29 free fermions in a polyomino of 14 squares

· A B · ·
· C D E F
G H I J ·
K L M · ·
· · N · ·

A to N are unit squares. Spinless fermions fill the lowest 29 levels λₙ of the continuum −∇² in their union, which has hard walls. Bound each level and the total energy. Do these levels obey Pólya's conjecture?

Bounds are rounded outwards (lower ones down, upper ones up), and the levels' ratios to Pólya's bound are rounded down. Gaps and percentages come from the printed bounds.

With area 14, the Li–Yau bound on the sum is 2π×29²/14 ≥ 377.4. Cutting the region into rectangles, and freeing each side that isn't entirely wall, lowers every level. A rectangle's levels are π² times the sum of (half-waves/length)² along x and y:

piece | size | hard on | levels/π²
ABCDHILM | 2×4 | top | 0 + (1/8)² = 1/64; 0 + (3/8)² = 9/64; (1/2)² + (1/8)² = 17/64; 0 + (5/8)² = 25/64; (1/2)² + (3/8)² = 25/64; (1/2)² + (5/8)² = 41/64; 0 + (7/8)² = 49/64; (1/2)² + (7/8)² = 65/64; 1 + (1/8)² = 65/64; 1 + (3/8)² = 73/64; 0 + (9/8)² = 81/64; 1 + (5/8)² = 89/64; (1/2)² + (9/8)² = 97/64; 1 + (7/8)² = 113/64; 0 + (11/8)² = 121/64; (1/2)² + (11/8)² = 137/64; 1 + (9/8)² = 145/64; (3/2)² + (1/8)² = 145/64; (3/2)² + (3/8)² = 153/64; too high: 0 + (13/8)² = 169/64
EF | 2×1 | right, top | (1/4)² + (1/2)² = 5/16; (3/4)² + (1/2)² = 13/16; (5/4)² + (1/2)² = 29/16; (1/4)² + (3/2)² = 37/16; too high: (3/4)² + (3/2)² = 45/16
GK | 1×2 | left, bottom, top | (1/2)² + (1/2)² = 1/2; (1/2)² + 1 = 5/4; (1/2)² + (3/2)² = 5/2; (3/2)² + (1/2)² = 5/2; too high: (3/2)² + 1 = 13/4
J | 1×1 | right, bottom | (1/2)² + (1/2)² = 1/2; (1/2)² + (3/2)² = 5/2; (3/2)² + (1/2)² = 5/2; too high: (3/2)² + (3/2)² = 9/2
N | 1×1 | left, right, bottom | 1 + (1/2)² = 5/4; too high: 1 + (3/2)² = 13/4

Hard partitions raise every level:

piece | size | levels/π²
ABCD | 2×2 | (1/2)² + (1/2)² = 1/2; (1/2)² + 1 = 5/4; 1 + (1/2)² = 5/4; 1 + 1 = 2; (1/2)² + (3/2)² = 5/2; (3/2)² + (1/2)² = 5/2; 1 + (3/2)² = 13/4; (3/2)² + 1 = 13/4; (1/2)² + 2² = 17/4; 2² + (1/2)² = 17/4; too high: (3/2)² + (3/2)² = 9/2
EJ | 1×2 | 1 + (1/2)² = 5/4; 1 + 1 = 2; 1 + (3/2)² = 13/4; 2² + (1/2)² = 17/4; too high: 1 + 2² = 5
F, N | 1×1 | 1 + 1 = 2; too high: 1 + 2² = 5
GHIKLM | 3×2 | (1/3)² + (1/2)² = 13/36; (2/3)² + (1/2)² = 25/36; (1/3)² + 1 = 10/9; 1 + (1/2)² = 5/4; (2/3)² + 1 = 13/9; 1 + 1 = 2; (4/3)² + (1/2)² = 73/36; (1/3)² + (3/2)² = 85/36; (2/3)² + (3/2)² = 97/36; (4/3)² + 1 = 25/9; (5/3)² + (1/2)² = 109/36; 1 + (3/2)² = 13/4; (5/3)² + 1 = 34/9; (4/3)² + (3/2)² = 145/36; (1/3)² + 2² = 37/9; 2² + (1/2)² = 17/4; too high: (2/3)² + 2² = 40/9

Crouzeix–Raviart levels μₙ on triangles of diameter at most h give 1/λₙ ≤ 1/μₙ + (0.1893h)² (Liu). This proves λ₃₆ ≥ 41.1, which lets the Lehmann–Goerisch method turn 35 piecewise polynomial Ritz functions into lower bounds. Level by level, there are four lower bounds and two upper ones:

n | ≥ cut | ≥ enclosing 5×5 box | ≥ Liu | ≥ Lehmann | ≤ Ritz | ≤ partitioned
1 | 0.15 | 0.78 | 1.99 | 2.00753 | 2.00754 | 3.57
2 | 1.38 | 1.97 | 3.77 | 3.79144 | 3.79146 | 4.94
3 | 2.62 | 1.97 | 5.13 | 5.16189 | 5.16191 | 6.86
4 | 3.08 | 3.15 | 6.53 | 6.57005 | 6.57007 | 10.97
5 | 3.85 | 3.94 | 7.38 | 7.43387 | 7.43389 | 12.34
6 | 3.85 | 3.94 | 9.98 | 10.05926 | 10.05929 | 12.34
7 | 4.93 | 5.13 | 10.23 | 10.30817 | 10.30820 | 12.34
8 | 4.93 | 5.13 | 11.12 | 11.19604 | 11.19606 | 12.34
9 | 6.32 | 6.71 | 11.87 | 11.95026 | 11.95028 | 14.26
10 | 7.55 | 6.71 | 13.04 | 13.13028 | 13.13030 | 19.74
11 | 8.01 | 7.10 | 14.65 | 14.74384 | 14.74386 | 19.74
12 | 10.02 | 7.89 | 14.99 | 15.08680 | 15.08682 | 19.74
13 | 10.02 | 7.89 | 16.19 | 16.29565 | 16.29567 | 19.74
14 | 11.25 | 9.86 | 17.60 | 17.75047 | 17.75050 | 19.74
15 | 12.33 | 9.86 | 18.18 | 18.37998 | 18.38003 | 20.02
16 | 12.33 | 10.26 | 19.60 | 19.73920 | 19.73921 | 23.31
17 | 12.49 | 10.26 | 20.49 | 20.68365 | 20.68369 | 24.68
18 | 13.72 | 11.44 | 22.01 | 22.24828 | 22.24835 | 24.68
19 | 14.95 | 11.44 | 23.11 | 23.37199 | 23.37206 | 26.60
20 | 17.42 | 12.63 | 23.85 | 24.12229 | 24.12242 | 27.42
21 | 17.88 | 13.42 | 24.91 | 25.19552 | 25.19567 | 29.89
22 | 18.65 | 13.42 | 25.53 | 25.85121 | 25.85137 | 32.08
23 | 21.12 | 14.60 | 27.50 | 27.81945 | 27.81972 | 32.08
24 | 22.36 | 14.60 | 27.93 | 28.27780 | 28.27806 | 32.08
25 | 22.36 | 15.79 | 29.03 | 29.39870 | 29.39916 | 32.08
26 | 22.82 | 15.79 | 29.43 | 29.79306 | 29.79357 | 37.29
27 | 23.59 | 16.18 | 30.50 | 30.92155 | 30.92206 | 39.76
28 | 24.67 | 16.18 | 31.61 | 32.06689 | 32.06776 | 40.58
29 | 24.67 | 17.76 | 33.83 | 34.35015 | 34.35204 | 41.95

Below, bracketing sums the cut and partitioned columns, and the finer Liu row and the last row sum theirs. The other rows are separate runs. Rows with a polynomial degree use Lehmann–Goerisch and Ritz, on meshes that are plain or graded towards the re-entrant corners. Liu's totals are compared with the last upper bound.

method | size | total ≥ | total ≤ | gap/upper | time
bracketing | 5 and 5 pieces | 359 | 654 | 45% | –
Liu, h = 0.35 | 632 edges | 464.7 | – | 14% | 0.1 s
Liu, h = 0.088 | 10592 edges | 531.9 | – | 1.1% | 3.0 s
degree 2 | 185 functions | no bound, as Ritz value 35 is 43.66 | 566.2 | – | 20 ms
degree 3 | 445 functions | 523 | 540 | 3.1% | 60 ms
degree 3, graded | 955 functions | 529.9 | 538.8 | 1.7% | 0.1 s
degree 5, graded | 4201 functions | 537.7052 | 537.7111 | 0.0011% | 0.7 s

Pólya's λₙ ≥ 4πn/14 holds for all 29: in order, the levels are at least 2.23, 2.11, 1.91, 1.82, 1.65, 1.86, 1.64, 1.55, 1.47, 1.46, 1.49, 1.40, 1.39, 1.41, 1.36, 1.37, 1.35, 1.37, 1.37, 1.34, 1.33, 1.30, 1.34, 1.31, 1.31, 1.27, 1.27, 1.27, 1.31 times as high. Summed, it would give 390.4, or 73% of the last upper bound.